Temple and Schur bounds for Fe₃Mn₂ as a triangular bipyramid

Sites 1, 2, 3 are Fe³⁺ (s = 5/2); sites 4, 5 are Mn³⁺ (s = 2). H = Σ J Sᵢ·Sⱼ over 9 bonds (model values, cm⁻¹):
J = 22 on 1–5
J = 20 on 1–4, 2–4, 2–5, 3–4, 3–5
J = 10 on 1–2, 1–3
J = 9 on 2–3
Bound E(S), the lowest energy of total spin S, and find the ground state's spin.

Bounds are rounded outwards (lower ones down, upper ones up), and the squared elements w and the terms of Schur's sum are rounded up. Errors and differences come from the printed numbers.

With S(…) summing spins, H is H₀ = 9 S₂·S₃ + 10 S₁·S(2,3) + 20 S(1,2,3)·S(4,5) plus V = 2 S₁·S₅. If S(2,3), S(1,2,3) and S(4,5) have spins a, b and c, H₀ has Kambe's levels ε = −0.5 a(a+1) − 5 b(b+1) − 10 c(c+1) + 10 S(S+1) − 122.5. Also 2 S₁·S₅ ≥ −2×2×(5/2 + 1) = −14.

By Weyl, a sector's nth level is at least its nth ε − 14; ρ is this bound for n = 2. Its first Kambe state has ⟨H⟩ = η ≥ E, where each bond of V adds J × projection factors × the dot product of the groups it joins. V's squared elements w to other states follow from 6j symbols, and only nonzero ones are listed. Temple gives E ≥ η − Σw/(ρ − η) if η < ρ. The Schur complement gives E ≥ L if L < ρ and Σ w/(ε − 14 − L) ≤ η − L.

S = 7/2, 95 multiplets: (a, b, c) = (5, 15/2, 4) at ε = −498.75, (5, 13/2, 4) at −423.75, (4, 13/2, 4) at −418.75, (5, 11/2, 4) at −358.75, …
  η = −498.75 + 2×(1/3)×(1/2)×(−34) = −6121/12, between −510.08334 and −510.08333, and ρ = −437.75.
  To (5, 13/2, 4) at −423.75: w = 2²×8/9 < 3.556
  To (5, 13/2, 3) at −343.75: w = 2²×40/21 < 7.62
  Temple: E ≥ −510.08334 − 11.176/72.33333 ≥ −510.2379.
  Schur: L = −510.1825 works, as 3.556/72.4325 + 7.62/152.4325 ≤ 0.0491 + 0.04999 = 0.09909 ≤ 0.09916.

S = 5/2, 90 multiplets: (a, b, c) = (5, 13/2, 4) at ε = −493.75, (4, 13/2, 4) at −488.75, (5, 11/2, 4) at −428.75, (4, 11/2, 4) at −423.75, …
  η = −493.75 + 2×(11/39)×(1/2)×(−30) = −26115/52, between −502.21154 and −502.21153, and ρ = −502.75.
  To (5, 11/2, 4) at −428.75: w = 2²×225/169 < 5.326
  To (5, 11/2, 3) at −348.75: w = 2²×45/13 < 13.85
  Temple fails, as η ≥ ρ.
  Schur: L = −502.7501 works, as 5.326/60.0001 + 13.85/140.0001 ≤ 0.08877 + 0.09893 = 0.1877 ≤ 0.53856. Only L < ρ stops L from rising, although V doesn't couple the first state to the second.

Diagonalization certifies −510.174917 ≤ E(7/2) ≤ −510.174916. Errors from that upper end, relative to η − E ≈ −510.08333 + 510.174916 = 0.091586, with Schur and Ritz keeping the lowest Kambe states exactly:
  Weyl: ≥ −512.75 (2812%)
  Temple: ≥ −510.2379 (69%)
  1 state: ≥ −510.1825 (8.3%), ≤ −510.08333 (100%)
  2 to 3 states: ≥ −510.1772 (2.5%), ≤ −510.1283 (51%)
  5 states: ≥ −510.1772 (2.5%), ≤ −510.1284 (51%)
  9 states: ≥ −510.174921 (<0.01%), ≤ −510.174828 (0.096%)
Second-order perturbation theory, −510.08333 − 3.556/75 − 7.62/155 ≈ −510.1799, is too low by 5.4% of η − E.

For other spins Weyl gives E(3/2) ≥ −492.75 from (5, 11/2, 4), E(1/2) ≥ −467.75 from (5, 9/2, 4), E(9/2) ≥ −422.75 from (5, 15/2, 4), and no less for the rest. So S = 7/2 is lowest, by between −502.7501 + 510.174916 = 7.424816 and −502.21153 + 510.174917 = 7.963387 cm⁻¹.